Testing six moments of two qubits

X, Y, Z are Pauli matrices. Does any state have these means?
  (a) ⟨X₁⟩ = −0.2, ⟨X₂⟩ = 0, ⟨Z₂⟩ = 0, ⟨Y₁Y₂⟩ = −1, ⟨Z₁X₂⟩ = −0.4, ⟨Z₁Z₂⟩ = 0.8
  (b) ⟨X₁⟩ = 0.8, ⟨X₂⟩ = 0.8, ⟨Z₂⟩ = −0.2, ⟨Y₁Y₂⟩ = 0.6, ⟨Z₁X₂⟩ = 0, ⟨Z₁Z₂⟩ = −0.6
  (c) ⟨X₁⟩ = 0.8, ⟨X₂⟩ = −0.8, ⟨Z₂⟩ = 0, ⟨Y₁Y₂⟩ = −0.4, ⟨Z₁X₂⟩ = 0, ⟨Z₁Z₂⟩ = −0.6
  (d) ⟨X₁⟩ = −0.6, ⟨X₂⟩ = 0, ⟨Z₂⟩ = −0.6, ⟨Y₁Y₂⟩ = 0.8, ⟨Z₁X₂⟩ = 0.8, ⟨Z₁Z₂⟩ = 0

(a) For A = x₁·X₁ + x₂·X₁X₂ + x₃·X₁Z₂ + x₄·iZ₁Y₂ + x₅·Y₁Y₂ with real x, every state has ⟨A†A⟩ = xᵀMx ≥ 0. Here Mᵢⱼ is the real part of ⟨Oᵢ†Oⱼ⟩, for the operators O in A:
  M₁₁ = 1; M₁₂ = ⟨X₂⟩; M₁₃ = ⟨Z₂⟩; M₁₄ = ⟨Y₁Y₂⟩; M₁₅ = 0
  M₂₂ = 1; M₂₃ = 0; M₂₄ = 0; M₂₅ = −⟨Z₁Z₂⟩
  M₃₃ = 1; M₃₄ = 0; M₃₅ = ⟨Z₁X₂⟩
  M₄₄ = 1; M₄₅ = −⟨X₁⟩
  M₅₅ = 1
With the given numbers, M = [[1, 0, 0, −1, 0], [0, 1, 0, 0, −0.8], [0, 0, 1, 0, −0.4], [−1, 0, 0, 1, 0.2], [0, −0.8, −0.4, 0.2, 1]]. No principal 2 × 2 minor is negative. Completing squares,
  5xᵀMx = 5(x₁ − x₄)² + (1/5)(5x₂ − 4x₅)² + (1/5)(5x₃ − 2x₅)² + (x₄ + x₅)² − x₄².

The squared forms are independent, so a negative coefficient makes xᵀMx negative for some x, and no state has these means. For example, A = 2X₁ − X₁X₂ + 2iZ₁Y₂ − Y₁Y₂ demands 10 − 4⟨X₂⟩ + 8⟨Y₁Y₂⟩ − 2⟨Z₁Z₂⟩ + 4⟨X₁⟩ ≥ 0, but 10 + 8·(−1) − 2·0.8 + 4·(−0.2) = −0.4.

(b) With the given numbers, M = [[1, 0.8, −0.2, 0.6, 0], [0.8, 1, 0, 0, 0.6], [−0.2, 0, 1, 0, 0], [0.6, 0, 0, 1, −0.8], [0, 0.6, 0, −0.8, 1]]. Completing squares,
  5xᵀMx = (1/5)(−x₁ + 5x₃)² + (1/5)(4x₁ + 5x₂ + 3x₅)² + (1/5)(−3x₁ − 5x₄ + 4x₅)² − (1/5)x₁².

No state has these means: A = 4X₁ − 3X₁X₂ + X₁Z₂ − 2iZ₁Y₂ demands 30 − 24⟨X₂⟩ + 8⟨Z₂⟩ − 16⟨Y₁Y₂⟩ ≥ 0, but 30 − 24·0.8 + 8·(−0.2) − 16·0.6 = −0.4.

(c) With the given numbers, M = [[1, −0.8, 0, −0.4, 0], [−0.8, 1, 0, 0, 0.6], [0, 0, 1, 0, 0], [−0.4, 0, 0, 1, −0.8], [0, 0.6, 0, −0.8, 1]]. Completing squares,
  5xᵀMx = 5x₃² + (1/5)(5x₁ − 4x₂ − 2x₄)² + (1/5)(3x₂ − 4x₄ + 5x₅)² + (1/25)(4x₂ + 5x₄)² − (16/25)x₂².

No state has these means: A = X₁ + 2X₁X₂ − iZ₁Y₂ − 2Y₁Y₂ demands 10 + 4⟨X₂⟩ − 2⟨Y₁Y₂⟩ + 8⟨Z₁Z₂⟩ − 4⟨X₁⟩ ≥ 0, but 10 + 4·(−0.8) − 2·(−0.4) + 8·(−0.6) − 4·0.8 = −0.4.

(d) With the given numbers, M = [[1, 0, −0.6, 0.8, 0], [0, 1, 0, 0, 0], [−0.6, 0, 1, 0, 0.8], [0.8, 0, 0, 1, 0.6], [0, 0, 0.8, 0.6, 1]]. Completing squares,
  5xᵀMx = 5x₂² + (1/5)(5x₁ − 3x₃ + 4x₄)² + (1/5)(4x₃ + 3x₄ + 5x₅)².

No square has a negative coefficient, which proves nothing by itself. But the means are those of |↑↑⟩ + 2|↑↓⟩ + |↓↑⟩ − 2|↓↓⟩ (with Z = 1 on ↑), of squared norm 10.